Raising a lower bound a few operators at a time: the valence electrons of germane

Germane (GeH₄, SMILES [GeH4]). Bond lengths in Å: Ge–H2, Ge–H3, Ge–H4, Ge–H5 1.48. We keep 8 electrons in 8 localized RHF/def2-SVP orbitals, and freeze the other 28. Filled in the mean field: 1 = σ(Ge–H2), 2 = σ(Ge–H3), 3 = σ(Ge–H4), 4 = σ(Ge–H5). Empty: 5 = σ*(Ge–H2), 6 = σ*(Ge–H3), 7 = σ*(Ge–H4), 8 = σ*(Ge–H5).

Let a_p and b_p remove an up and a down electron from orbital p, and E_pq = a_p†a_q + b_p†b_q. Then H = Σ h_pq E_pq + ½ Σ (pq|rs) (E_pq E_rs − δ_qr E_ps) is defined by these rounded integrals, with h_pq = h_qp and (pq|rs) = (qp|rs) = (rs|pq). Any others are set to zero. That can drop small repulsion integrals. With that and the rounding, this H is only a model of the active space. Energies are in millihartree.
h11 = −2711, h22 = −2711, h33 = −2711, h44 = −2711, h55 = −2135, h66 = −2135, h77 = −2135, h88 = −2135, h12 = −88, h13 = −88, h14 = −88, h15 = −124, h16 = −36, h17 = −36, h18 = −36, h23 = −88, h24 = −88, h25 = −36, h26 = −124, h27 = −36, h28 = −36, h34 = −88, h35 = −36, h36 = −36, h37 = −124, h38 = −36, h45 = −36, h46 = −36, h47 = −36, h48 = −124, h56 = −11, h57 = −11, h58 = −11, h67 = −11, h68 = −11, h78 = −11
(11|11) = 577, (11|22) = 266, (11|33) = 266, (11|44) = 266, (11|55) = 480, (11|66) = 289, (11|77) = 289, (11|88) = 289, (22|22) = 577, (22|33) = 266, (22|44) = 266, (22|55) = 289, (22|66) = 480, (22|77) = 289, (22|88) = 289, (33|33) = 577, (33|44) = 266, (33|55) = 289, (33|66) = 289, (33|77) = 480, (33|88) = 289, (44|44) = 577, (44|55) = 289, (44|66) = 289, (44|77) = 289, (44|88) = 480, (55|55) = 446, (55|66) = 300, (55|77) = 300, (55|88) = 300, (66|66) = 446, (66|77) = 300, (66|88) = 300, (77|77) = 446, (77|88) = 300, (88|88) = 446
(15|15) = 112, (16|16) = 16, (17|17) = 16, (18|18) = 16, (25|25) = 16, (26|26) = 112, (27|27) = 16, (28|28) = 16, (35|35) = 16, (36|36) = 16, (37|37) = 112, (38|38) = 16, (45|45) = 16, (46|46) = 16, (47|47) = 16, (48|48) = 112, (56|56) = 18, (57|57) = 18, (58|58) = 18, (67|67) = 18, (68|68) = 18, (78|78) = 18
(11|15) = −92, (11|25) = 33, (11|26) = 40, (11|35) = 33, (11|37) = 40, (11|45) = 33, (11|48) = 40, (11|56) = 22, (11|57) = 22, (11|58) = 22, (11|67) = −17, (11|68) = −17, (11|78) = −17, (22|15) = 40, (22|16) = 33, (22|26) = −92, (22|36) = 33, (22|37) = 40, (22|46) = 33, (22|48) = 40, (22|56) = 22, (22|57) = −17, (22|58) = −17, (22|67) = 22, (22|68) = 22, (22|78) = −17, (33|15) = 40, (33|17) = 33, (33|26) = 40, (33|27) = 33, (33|37) = −92, (33|47) = 33, (33|48) = 40, (33|56) = −17, (33|57) = 22, (33|58) = −17, (33|67) = 22, (33|68) = −17, (33|78) = 22, (44|15) = 40, (44|18) = 33, (44|26) = 40, (44|28) = 33, (44|37) = 40, (44|38) = 33, (44|48) = −92, (44|56) = −17, (44|57) = −17, (44|58) = 22, (44|67) = −17, (44|68) = 22, (44|78) = 22, (55|15) = −70, (55|25) = 20, (55|26) = 36, (55|35) = 20, (55|37) = 36, (55|45) = 20, (55|48) = 36, (55|56) = 12, (55|57) = 12, (55|58) = 12, (66|15) = 36, (66|16) = 20, (66|26) = −70, (66|36) = 20, (66|37) = 36, (66|46) = 20, (66|48) = 36, (66|56) = 12, (66|67) = 12, (66|68) = 12, (77|15) = 36, (77|17) = 20, (77|26) = 36, (77|27) = 20, (77|37) = −70, (77|47) = 20, (77|48) = 36, (77|57) = 12, (77|67) = 12, (77|78) = 12, (88|15) = 36, (88|18) = 20, (88|26) = 36, (88|28) = 20, (88|37) = 36, (88|38) = 20, (88|48) = −70, (88|58) = 12, (88|68) = 12, (88|78) = 12
(16|56) = 13, (17|57) = 13, (18|58) = 13, (25|56) = 13, (27|67) = 13, (28|68) = 13, (35|57) = 13, (36|67) = 13, (38|78) = 13, (45|58) = 13, (46|68) = 13, (47|78) = 13, (56|78) = −12, (57|68) = −12, (58|67) = −12

E₀ is the lowest energy of this finite-basis H for 8 electrons with total spin 0. ⟨H⟩ is linear in the moments γ_pq = ⟨E_pq⟩ and Γ(pq|rs) = ⟨E_pq E_rs⟩ − δ_qr γ_ps, the spin-free one- and two-electron reduced density matrices (RDMs). As H is real, we can take the state to be real, with γ_pq = γ_qp and Γ(pq|rs) = Γ(rs|pq) = Γ(qp|sr). Minimizing ⟨H⟩ over all values of the moments that meet a chosen set of necessary conditions is a semidefinite program, and gives a lower bound (the variational 2-RDM method, or bootstrap).

Our operators are the excitations E_pq, the triplet excitations M_pq = √6 b_p†a_q, the singlet pairs S_pq = b_q a_p + b_p a_q, the triplet pairs T_pq = √6 a_q a_p, the hole pairs S† and T†, and c_p = √2 a_p and c†. The square roots only clear fractions. Averaging a state over all directions of its spin leaves γ and Γ unchanged, so we always do so, for trial states too. Then γ and Γ determine the averages of our operators' products. Normal ordering gives
⟨E_pq†E_rs⟩ = δ_pr γ_qs + Γ(qp|rs)
⟨M_pq†M_rs⟩ = 3δ_pr γ_qs − Γ(qp|rs) − 2Γ(qs|rp)
⟨S_pq†S_rs⟩ = Γ(pr|qs) + Γ(ps|qr)
⟨T_pq†T_rs⟩ = Γ(pr|qs) − Γ(ps|qr)
For holes, add 2δ_pq w_rs + 2δ_rs w_pq − δ_ps w_rq − δ_rq w_ps to each Γ(pq|rs), where w = δ − γ.

The N-representability conditions that we impose are:
- Sum rules, two for the number of electrons and one for the total spin: Σ γ_pp = 8, Σ_r Γ(pq|rr) = 7γ_pq and Σ_r Γ(pr|rq) = −2γ_pq.
- Box bounds: 0 ≤ γ_pp ≤ 2, 0 ≤ Γ(pp|qq) ≤ 4, and any other γ is within ±1 and Γ within ±2.
- ⟨A†A⟩ ≥ 0 for each single operator A above.
- The square O†O has ⟨O†O⟩ ≥ 0 for every real combination O of the operators in a chosen basis, so that their moment matrix ⟨A†B⟩ is positive semidefinite. It has a block for each type of operator, and the constant 1 counts as type E. Complete blocks give the P (S, T), Q (S†, T†) and G (E, M) conditions.

This H is small enough to diagonalize, so we do that first. To make a trial state, we take the main kets of the exact lowest state, and optimize and round their amplitudes. This trial state, which we don't normalize, gives an upper bound. In its kets, pq creates the singlet pair a_p†b_q† + a_q†b_p†, and pp creates a_p†b_p†.
ψ = 200|11 22 33 44⟩ − 18|11 22 33 88⟩ − 18|11 22 44 77⟩ − 18|11 33 44 66⟩ − 18|22 33 44 55⟩ − 6|11 22 33 45⟩ − 6|11 22 33 46⟩ − 6|11 22 33 47⟩ − 6|11 22 35 44⟩ − 6|11 22 36 44⟩ − 6|11 22 38 44⟩ − 6|11 25 33 44⟩ − 6|11 27 33 44⟩ − 6|11 28 33 44⟩ − 6|16 22 33 44⟩ − 6|17 22 33 44⟩ − 6|18 22 33 44⟩ − 4|11 22 33 48⟩ − 4|11 22 37 44⟩ − 4|11 26 33 44⟩ − 4|15 22 33 44⟩ + 2|11 22 77 88⟩ + 2|11 33 66 88⟩ + 2|11 44 66 77⟩ + 2|22 33 55 88⟩ + 2|22 44 55 77⟩ + 2|33 44 55 66⟩ − |11 22 33 55⟩ − |11 22 33 66⟩ − |11 22 33 77⟩ − |11 22 34 77⟩ − |11 22 34 88⟩ − |11 22 44 55⟩ − |11 22 44 66⟩ − |11 22 44 88⟩ − |11 23 44 66⟩ − |11 23 44 77⟩ − |11 24 33 66⟩ − |11 24 33 88⟩ − |11 33 44 55⟩ − |11 33 44 77⟩ − |11 33 44 88⟩ − |12 33 44 55⟩ − |12 33 44 66⟩ − |22 33 44 66⟩ − |22 33 44 77⟩ − |22 33 44 88⟩
Its energy is U ≈ −13061.773, and its correlation energy, counted from the determinant of its most occupied natural orbitals, is 40. The orbitals hold 1.98, 1.98, 1.98, 1.98, 0.02, 0.02, 0.02 and 0.02 electrons. By the gap we mean U minus the lower bound, and by a gain or loss a rise or fall of the lower bound. We also solve with complete blocks beforehand, and use that bound and E₀ to judge our progress and decide when to stop.

We start from 177 operators, and add 9 by a quick search that, after each solve, takes the candidate with the highest estimated gain per operator. That gives this basis:
Complete blocks: c, c†
Block E: all but E12, E21, E23, E24, E32, E42, E52, E56, E61, E63, E64, E72, E76, E82 and E86
Block M: all but M12, M16, M21, M23, M24, M25, M27, M28, M32, M36, M42, M46, M52, M56, M61, M63, M64, M65, M67, M68, M72, M76, M82 and M86
Block S: all but S12, S16, S23, S24, S25, S27, S28, S36, S46, S56, S67 and S68
Block S†: all but S12†, S16†, S23†, S24†, S25†, S27†, S28†, S36†, S46†, S56†, S67† and S68†
Block T: all but T12, T16, T23, T24, T25, T27, T28, T36, T46, T56, T67 and T68
Block T†: all but T12†, T16†, T23†, T24†, T25†, T27†, T28†, T36†, T46†, T56†, T67† and T68†
The bound is then −13095.7.

At each step we look for single operators or small groups that would rule out the current minimizer, and shortlist them, mainly by cheap estimates that use ψ. We try each candidate by solving again, and keep the one that raises the bound most per operator. Those that we show or work through are picked afterwards: the winner, and a sample that favours large gains and violations. Choices are made before rounding, and ties or very near ties are broken arbitrarily. Gains, losses and computed bounds follow from the rounded gaps, so a very small gain or loss shows as zero. Moments, matrix entries, weights and other diagnostics are each rounded from unrounded values, so they can disagree in the last digits, or show as zero when small. Numbers are computed in floating point unless they are called proved. Proved bounds are rounded outwards, and the windows between them come from the printed numbers, as do percentages. By the minimizer we mean the optimal moments, taken near their analytic centre if they aren't unique.

The dual solution is a certificate: it writes ⟨H⟩ as the bound plus nonnegative terms, such as weighted squares. A term's slack is its value in ψ, so the slacks add up to the gap and show where the bound, or ψ, falls short. In a tight certificate, an operator's square can therefore have a large weight only if the operator nearly annihilates ψ. A certificate's split into squares isn't unique, so squares that we quote in different places can come from different splits. If a square averages to −v at the minimizer, forcing it up to zero should raise the bound by about kv²/2, where k is its stiffness. A new operator often gains more than that, since it allows other squares too. One extra solve gives the stiffness of every square: 1/k = gᵀ(∇²Φ)⁻¹g, where g is the gradient of that average with respect to the independent moments, and Φ = −μ Σ log det is the interior-point solver's barrier, summed over the blocks and scalar inequalities, at the central path's point with μ = gap/200.

Step 1. The gap is 33.9. We try 29 candidates, and show 12.
Slack in each block or other part of the certificate, leaving out any that rounds to zero: E 15.6, M 3.6, S 5.2, S† 3.2, T 0.6, c† 5.7.
(a) The minimizer has Γ(26|65) = 0.096 (0.00 in ψ; coefficient 0 in ⟨H⟩), γ66 = 0.045, Γ(26|62) = −0.01 and Γ(56|65) = −0.02. For O = E56 − 0.9 E26,
⟨O†O⟩ = [γ66 + Γ(56|65)] + 0.81[γ66 + Γ(26|62)] − 1.8Γ(26|65) = 0.025 + 0.028 − 0.173 = −0.120, against 0.036 in ψ.
Adding E56 would give the enlarged matrix the lowest eigenvalue −0.12, whose eigenvector's square has stiffness 40, which suggests a gain of 0.3. It gains 1.7.
(b) The minimizer has Γ(26|67) = 0.096 (0.00 in ψ; coefficient 0 in ⟨H⟩) and Γ(67|76) = −0.02. For O = E76 − 0.9 E26,
⟨O†O⟩ = [γ66 + Γ(67|76)] + 0.81[γ66 + Γ(26|62)] − 1.8Γ(26|67) = 0.025 + 0.028 − 0.173 = −0.120, against 0.036 in ψ.
Adding E76 would give eigenvalue −0.12 and stiffness 40, so we expect 0.3. It gains 1.7.
Gains from other candidates: E63 → 1.3; E72 → 0.9; E86 → 1.7; M56 → 0.6; M65 → 0.6; M68 → 0.6; M76 → 0.6; S56, S67 and S68 → 1.4; S67 → 0.4; T56† → 0.6.
We keep E56, which moves an electron from σ*(Ge–H3) to σ*(Ge–H2). Since E56 takes an electron from the nearly empty σ*(Ge–H3), it nearly annihilates ψ, and its square averages to only 0.022 there. The new certificate has E56 in the square of E56 − 0.68 E33 − 0.68 E44 + 1.57 + …, with weight 47.

Step 2. The gap is 32.2. We try 30 candidates, and show 5.
The off-diagonal moments that lower the minimizer's energy most, relative to ψ, are Γ(26|26) = −0.28 (−0.18 in ψ; coefficient 112 in ⟨H⟩, counting every term with this moment), Γ(37|37) = −0.26 (−0.18 in ψ; coefficient 112 in ⟨H⟩) and Γ(48|48) = −0.26 (−0.18 in ψ; coefficient 112 in ⟨H⟩).
Gains from some candidates: E52 → 0.9; E72 → 1.0; M27 → 0.2; S67 → 0.2; T27†, T28† and T67† → 0.5.
A larger group can help where its members can't. So when progress is slow, we may also add many of a block's operators at once, and repeatedly drop those that the certificate needs least. Of the groups along the way that are small enough for one step (never over 14) and keep over 15% of the gain that the pruning starts with, we take the one that gains most per operator. Blocks that are hardly violated or lack fewer than four operators are left out. A dash means that the operators added gain too little to be worth pruning, or that pruning left no such group.
block | lowest eigenvalue if complete | missing operators | gain from all | group left by pruning | its gain | per operator
E | −0.14 | 14 | 14.9 | E12, E21, E23, E24, E32, E42, E52, E61, E63, E64, E72, E82 | 13.7 | 1.1
M | −0.36 | 24 | 18.3 | M12, M21, M23, M24, M32, M42, M61, M63, M64 | 9.9 | 1.1
S | −0.14 | 12 | 3.1 | S56, S67, S68 | 0.9 | 0.30
S† | −0.094 | 12 | 8.4 | S16†, S56†, S67†, S68† | 2.9 | 0.73
T | −0.13 | 12 | 1.8 | – | – | –
T† | −0.078 | 12 | 7.4 | T56†, T67†, T68† | 3.3 | 1.1
We keep E12, E21, E23, E24, E32, E42, E52, E61, E63, E64, E72 and E82.

Step 3. The gap is 18.50. We try 28 candidates, and show 9.
Slack by part: E 11.3, M 3.4, S 1.9, S† 1.8, T† 0.1.
(a) The minimizer has Γ(38|67) = −0.04 (0.00 in ψ; coefficient 0 in ⟨H⟩) and Γ(47|68) = −0.04 (0.00 in ψ; coefficient 0 in ⟨H⟩). For A = T78, B = T67, C = T36 and D = T46,
⟨A†A⟩ = Γ(77|88) − Γ(78|87) = 0.0330
⟨A†B⟩ = Γ(67|78) − Γ(68|77) = 0.0186, ⟨B†B⟩ = Γ(66|77) − Γ(67|76) = 0.023
⟨A†C⟩ = Γ(37|68) − Γ(38|67) = 0.032, ⟨B†C⟩ = Γ(36|67) − Γ(37|66) = −0.002, ⟨C†C⟩ = Γ(33|66) − Γ(36|63) = 0.064
⟨A†D⟩ = Γ(47|68) − Γ(48|67) = −0.032, ⟨B†D⟩ = Γ(46|67) − Γ(47|66) = 0.006, ⟨C†D⟩ = Γ(34|66) − Γ(36|64) = −0.013, ⟨D†D⟩ = Γ(44|66) − Γ(46|64) = 0.064
So O = A − 0.7B − 0.4C + 0.4D has ⟨O†O⟩ = −0.013, against 0.022 in ψ.
Adding T36, T46 and T67 would give eigenvalue −0.047 and stiffness 39, so we expect 0.04. They gain 0.09, and separately they gain 0.02, 0.02 and 0.02.
(b) The minimizer has Γ(38|68) = 0.037 (0.00 in ψ; coefficient 0 in ⟨H⟩), Γ(47|68) = −0.037 (0.00 in ψ; coefficient 0 in ⟨H⟩), γ66 = 0.031, γ77 = 0.04, γ88 = 0.04, Γ(38|74) = 0.004, Γ(38|83) = −0.02, Γ(47|74) = −0.02 and Γ(68|86) = −0.008. For O = E86 − 0.8 E38 + 0.8 E47,
⟨O†O⟩ = [γ66 + Γ(68|86)] + 0.64[γ88 + Γ(38|83)] + 0.64[γ77 + Γ(47|74)] − 1.6Γ(38|68) + 1.6Γ(47|68) − 1.28Γ(38|74) = 0.023 + 0.013 + 0.013 − 0.059 − 0.059 − 0.005 = −0.074, against 0.022 in ψ.
Adding E86 would give eigenvalue −0.074 and stiffness 58, so we expect 0.16. It gains 0.64.
Gains from other candidates: E76 → 0.64; M16 → 0.62; M76 → 0.76; M86 → 0.76; S56 → 0.36; T36 and T46 → 0.04; T67† → 0.24.
We keep M76, which moves an electron from σ*(Ge–H3) to σ*(Ge–H4) and flips its spin. Since M76 takes an electron from the nearly empty σ*(Ge–H3), it nearly annihilates ψ, and its square averages to only 0.066 there. The new certificate has M76 in the square of M11 + 0.95 M44 + 0.78 M76 + 0.48 M85 + …, with weight 11, and its cross terms with M76 supply −16 of the coefficient −34 of Γ(44|67) in ⟨H⟩.

Step 4. The gap is 17.74. We try 27 candidates, and show 8.
Terms with most slack, taking at most one from each block: the square of E22 + 0.79 E66 + 0.42 E68 − 2.59 + … with weight 147 has 1.6; the square of S44† + 0.95 S11† + 0.91 S33† + 0.88 S22† + … with weight 17 has 1.2; the square of S88 + 0.97 S55 + 0.91 S77 + 0.81 S66 + … with weight 15 has 1.1.
(a) The minimizer has Γ(18|68) = 0.040 (0.00 in ψ; coefficient 0 in ⟨H⟩), Γ(11|66) = 0.04, Γ(14|64) = 0.00, Γ(16|61) = −0.02, Γ(44|44) = 1.96, Γ(48|48) = −0.23 and Γ(88|88) = 0.031. For O = S88 − 0.9 S16 + 0.1 S44,
⟨O†O⟩ = 2Γ(88|88) + 0.81[Γ(11|66) + Γ(16|61)] + 0.02Γ(44|44) − 3.6Γ(18|68) + 0.4Γ(48|48) − 0.36Γ(14|64) = 0.062 + 0.016 + 0.039 − 0.144 − 0.092 + 0.000 = −0.119, against 0.020 in ψ.
Adding S16 would give eigenvalue −0.077 and stiffness 12, so we expect 0.04. It gains 0.17.
(b) The minimizer has Γ(38|68) = 0.04 (0.00 in ψ; coefficient 0 in ⟨H⟩) and Γ(18|68) = 0.04 (0.00 in ψ; coefficient 0 in ⟨H⟩). For A = M86, B = M18 and C = M38,
⟨A†A⟩ = 3γ66 − 2Γ(66|88) − Γ(68|86) = 0.07
⟨A†B⟩ = −3Γ(18|68) = −0.12, ⟨B†B⟩ = 3γ88 − 2Γ(11|88) − Γ(18|81) = 0.03
⟨A†C⟩ = −3Γ(38|68) = −0.12, ⟨B†C⟩ = −2Γ(13|88) − Γ(18|83) = 0.00, ⟨C†C⟩ = 3γ88 − 2Γ(33|88) − Γ(38|83) = 0.04
So O = A + 0.8B + 0.8C has ⟨O†O⟩ = −0.27, against 0.066 in ψ.
Adding M86 would give eigenvalue −0.17 and stiffness 7.2, so we expect 0.10. It gains 0.82.
Gains from other candidates: E86 → 0.52; M61 → 0.59; M63 → 0.58; M67 → 0.28; S56 → 0.24; T68† → 0.22.
We keep M86, which moves an electron from σ*(Ge–H3) to σ*(Ge–H5) and flips its spin.

Step 5. The gap is 16.92. We try 31 candidates, and show 11.
(a) The minimizer has γ88 = 0.034 (0.022 in ψ). For A = T48†, B = T68†, C = T58† and D = T78†,
⟨A†A⟩ = 6 − 3γ44 − 3γ88 + Γ(44|88) − Γ(48|84) = 0.0191
⟨A†B⟩ = −3γ46 + Γ(46|88) − Γ(48|86) = 0.229, ⟨B†B⟩ = 6 − 3γ66 − 3γ88 + Γ(66|88) − Γ(68|86) = 5.83
⟨A†C⟩ = −3γ45 + Γ(45|88) − Γ(48|85) = 0.183, ⟨B†C⟩ = −3γ56 + Γ(56|88) − Γ(58|86) = −0.03, ⟨C†C⟩ = 6 − 3γ55 − 3γ88 + Γ(55|88) − Γ(58|85) = 5.83
⟨A†D⟩ = −3γ47 + Γ(47|88) − Γ(48|87) = 0.186, ⟨B†D⟩ = −3γ67 + Γ(67|88) − Γ(68|87) = −0.03, ⟨C†D⟩ = −3γ57 + Γ(57|88) − Γ(58|87) = −0.02, ⟨D†D⟩ = 6 − 3γ77 − 3γ88 + Γ(77|88) − Γ(78|87) = 5.83
So O = A − 0.04B − 0.03C − 0.03D has ⟨O†O⟩ = −0.0017, against 0.0019 in ψ.
Adding T68† would give eigenvalue −0.0092 and stiffness 2000, so we expect 0.08. It gains 0.18.
(b) The minimizer has Γ(66|66) = 0.032 (0.016 in ψ). For A = M66, B = M33 and C = M63,
⟨A†A⟩ = 3γ66 − 3Γ(66|66) = 0.003
⟨A†B⟩ = −Γ(33|66) − 2Γ(36|63) = −0.001, ⟨B†B⟩ = 3γ33 − 3Γ(33|33) = 0.015
⟨A†C⟩ = 3γ36 − 3Γ(36|66) = −0.24, ⟨B†C⟩ = −3Γ(33|36) = 0.23, ⟨C†C⟩ = 3γ33 − 2Γ(33|66) − Γ(36|63) = 5.83
So O = A − 0.5B + 0.06C has ⟨O†O⟩ = −0.014, against 0.018 in ψ.
Adding M63 would give eigenvalue −0.025 and stiffness 860, so we expect 0.27. It gains 0.57.
Gains from other candidates: M27 → 0.23; M28 → 0.23; M56 → 0.32; M61 → 0.61; M64 → 0.57; M65 → 0.38; M67 → 0.31; S56, S67 and S68 → 0.55; S24† → 0.13.
We keep M61, which moves an electron from σ(Ge–H2) to σ*(Ge–H3) and flips its spin.

Step 6. The gap is 16.31. We try 31 candidates, and show 8.
Off the diagonal, the energy is lowered most by Γ(26|26) = −0.22 (−0.18 in ψ; coefficient 112 in ⟨H⟩), Γ(37|37) = −0.22 (−0.18 in ψ; coefficient 112 in ⟨H⟩), Γ(48|48) = −0.22 (−0.18 in ψ; coefficient 112 in ⟨H⟩) and Γ(15|15) = −0.22 (−0.18 in ψ; coefficient 112 in ⟨H⟩).
add | lowest eigenvector of the enlarged matrix | eigenvalue −v | eigenvector's square in ψ | k | kv²/2 | gain
M12 | 0.6 M11 − 0.5 M12 − 0.3 M55 + 0.2 M31 + … | −0.029 | 0.020 | 260 | 0.11 | 0.19
M16 | 0.6 M16 + 0.4 M26 + 0.3 M17 + 0.3 M18 + … | −0.040 | 0.010 | 200 | 0.16 | 0.24
M32, M63 | 0.6 M33 − 0.4 M66 − 0.4 M32 + 0.3 M43 + … | −0.043 | 0.019 | 350 | 0.32 | 0.88
M63 | 0.6 M33 − 0.6 M66 + 0.2 M43 − 0.07 M63 + … | −0.027 | 0.011 | 920 | 0.34 | 0.69
M64 | 0.6 M44 − 0.6 M66 + 0.2 M34 − 0.07 M64 + … | −0.027 | 0.011 | 920 | 0.34 | 0.69
M82 | 0.7 M88 − 0.4 M22 − 0.2 M75 + 0.06 M82 + … | −0.015 | 0.013 | 900 | 0.10 | 0.32
S68 | 0.7 S68 + 0.4 S58 − 0.4 S55 + 0.3 S78 + … | −0.017 | 0.0059 | 540 | 0.08 | 0.17
T67† | 0.8 T37† − 0.4 T48† − 0.2 T26† − 0.05 T67† + … | −0.0094 | 0.0054 | 2200 | 0.10 | 0.22
We keep M63, which moves an electron from σ(Ge–H4) to σ*(Ge–H3) and flips its spin.

Step 7. The gap is 15.62. We try 30 candidates, and show 13.
(a) The minimizer has γ33 = 1.967 (1.978 in ψ) and Γ(23|33) = −0.011 (−0.005 in ψ; coefficient 0 in ⟨H⟩). For A = M33, B = M32, C = M53 and D = M83,
⟨A†A⟩ = 3γ33 − 3Γ(33|33) = 0.0208
⟨A†B⟩ = 3γ23 − 3Γ(23|33) = 0.0315, ⟨B†B⟩ = 3γ22 − 2Γ(22|33) − Γ(23|32) = 0.075
⟨A†C⟩ = −3Γ(33|35) = 0.186, ⟨B†C⟩ = −3Γ(23|53) = 0.00, ⟨C†C⟩ = 3γ33 − 2Γ(33|55) − Γ(35|53) = 5.83
⟨A†D⟩ = −3Γ(33|38) = 0.189, ⟨B†D⟩ = −3Γ(23|83) = 0.00, ⟨C†D⟩ = −2Γ(33|58) − Γ(35|83) = −0.03, ⟨D†D⟩ = 3γ33 − 2Γ(33|88) − Γ(38|83) = 5.83
So O = A − 0.4B − 0.03C − 0.03D has ⟨O†O⟩ = −0.0045, against 0.017 in ψ.
Adding M32 would give eigenvalue −0.027 and stiffness 280, so we expect 0.10. It gains 0.19.
(b) The minimizer has Γ(66|66) = 0.029 (0.016 in ψ) and γ44 = 1.967 (1.978 in ψ). For A = M44, B = M66 and C = M64,
⟨A†A⟩ = 3γ44 − 3Γ(44|44) = 0.014
⟨A†B⟩ = −Γ(44|66) − 2Γ(46|64) = 0.000, ⟨B†B⟩ = 3γ66 − 3Γ(66|66) = 0.015
⟨A†C⟩ = −3Γ(44|46) = 0.26, ⟨B†C⟩ = 3γ46 − 3Γ(46|66) = −0.27, ⟨C†C⟩ = 3γ44 − 2Γ(44|66) − Γ(46|64) = 5.83
So O = A − B − 0.1C has ⟨O†O⟩ = −0.019, against 0.036 in ψ.
Adding M64 would give eigenvalue −0.030 and stiffness 980, so we expect 0.44. It gains 0.91.
Gains from other candidates: M16 → 0.27; M36 → 0.29; M42 → 0.15; M46 → 0.36; M82 → 0.32; S23 and S56 → 0.32; S67 → 0.24; S23† → 0.17; S24† → 0.17; T23 and T27 → 0.08; T68† → 0.25.
We keep M64, which moves an electron from σ(Ge–H5) to σ*(Ge–H3) and flips its spin.

Step 8. The gap is 14.71. We try 29 candidates, and show 5.
Gains from some candidates: M36 → 0.31; M52 → 0.39; M56 and M65 → 0.55; M82 → 0.32; S23† → 0.18.
We again try pruning whole blocks.
block | lowest eigenvalue if complete | missing operators | gain from all | group left by pruning | its gain | per operator
M | −0.069 | 19 | 4.79 | M16, M36, M46, M52, M72, M82 | 2.51 | 0.42
S | −0.043 | 12 | 2.47 | S12, S23, S24, S25, S27, S28, S56, S67, S68 | 2.11 | 0.23
S† | −0.033 | 12 | 1.65 | S12†, S23†, S24† | 0.67 | 0.22
T | −0.012 | 12 | 0.55 | – | – | –
T† | −0.013 | 12 | 0.68 | – | – | –
We keep M16, M36, M46, M52, M72 and M82.

With 24 operators added, the bound is −13073.97 and the gap is 12.20. We stop here to keep the program small.

To judge what completing one block would gain, we can add up kv²/2 over the negative eigenvectors that it would have at the last minimizer:
block | lowest eigenvalue | Σ kv²/2 | gain
E | −0.022 | 0.11 | 0.34
M | −0.075 | 1.6 | 2.28
S | −0.037 | 0.81 | 1.49
S† | −0.032 | 0.87 | 1.23
T | −0.016 | 0.06 | 0.17
T† | −0.011 | 0.14 | 0.40
Completing every block, which gives all of P, Q and G, would leave a gap of 8.22. Adding the T1 and T2 conditions as well, ⟨O†O + OO†⟩ ≥ 0 for every cubic O, would leave 1.886.

A cheaper search takes the candidate with the highest score per operator at each step, without trying the others. Let −v be the lowest eigenvalue that the candidate's block would have at the minimizer, and s the average in ψ of that eigenvector's square. To offset the factors √6, we divide the violations in blocks M, T and T† by 3 before comparing them. From the same start, each score picks up to 13 operators, and stops sooner if it finds no candidate that fits. These are its picks, and the gap after each:
By the violation v: E56 → 32.2; E76 → 31.3; E86 → 30.7; S12† → 30.7; S23† → 30.7; S24† → 30.7; E23 → 30.6; E21 → 29.46; S16† → 29.24; S36† → 28.86; S46† → 28.17; S28† → 27.71; S25† → 27.52.
By the relative violation v/(v + s): S67 → 33.5; S68 → 33.1; E56 → 31.7; S16 → 31.5; S36 → 31.4; S46 → 31.0; S16† → 30.7; S23† → 30.7; S24† → 30.7; S12† → 30.7; S56 → 30.4; E32 → 30.2; T12† → 30.1.
By their product v²/(v + s): E56 → 32.2; E76 → 31.3; E86 → 30.7; S12† → 30.7; S23† → 30.7; S24† → 30.7; E21 → 30.6; E23 → 29.46; S36† → 29.24; S16† → 28.86; S46† → 28.17; S28† → 27.71; S25† → 27.52.
By the estimate kv²/2, capped at gap × v/(v + s): E61 → 32.6; E63 → 31.2; E64 → 29.44; E52 → 28.26; E76 → 27.58; E82 → 26.32; M67 → 25.71; E72 → 24.73; M65 → 24.17; E56 → 23.70; E86 → 23.18; M61 → 22.51; M63 → 21.61.
The search above, which also added many operators at once and pruned them, left 18.50 after 13 operators.

The sum-of-squares certificate for the conditions that we chose, rounded to rational numbers and verified in exact arithmetic, proves E₀ ≥ −13073.98. These are some of its main squares:
weight | operator | slack
284 | E22 + 0.9 E66 + 0.48 E33 − 3.9 + … | 0.7
212 | E44 + 0.83 E88 + 0.34 E77 − 2.68 + … | 0.7
188 | E33 + 0.8 E77 + 0.2 E23 − 2 + … | 0.7
84 | S11† − 0.48 S15† + 0.12 S55† − 0.06 S17† + … | 0.4
82 | S44† − 0.42 S48† + 0.12 S88† − 0.07 S45† + … | 0.4
82 | S33† − 0.42 S37† + 0.12 S77† − 0.07 S35† + … | 0.3
The sum E22 + E66 counts the electrons in σ(Ge–H3) and σ*(Ge–H3) together, and that number fluctuates much less than its parts: its variance is 0.011 in ψ, against 0.038 for E22 alone.
The sum E44 + E88 counts the electrons in σ(Ge–H5) and σ*(Ge–H5) together, and that number fluctuates much less than its parts: its variance is 0.011 in ψ, against 0.038 for E44 alone.
The sum E33 + E77 counts the electrons in σ(Ge–H4) and σ*(Ge–H4) together, and that number fluctuates much less than its parts: its variance is 0.011 in ψ, against 0.038 for E33 alone.

With the trial state, we have proved −13073.98 ≤ E₀ ≤ −13061.77, a window of 12.21, or 31% of ψ's correlation energy. Our earlier diagonalization gave E₀ ≈ −13063.59, so the lower bound is off by 10.39 and the upper by 1.82.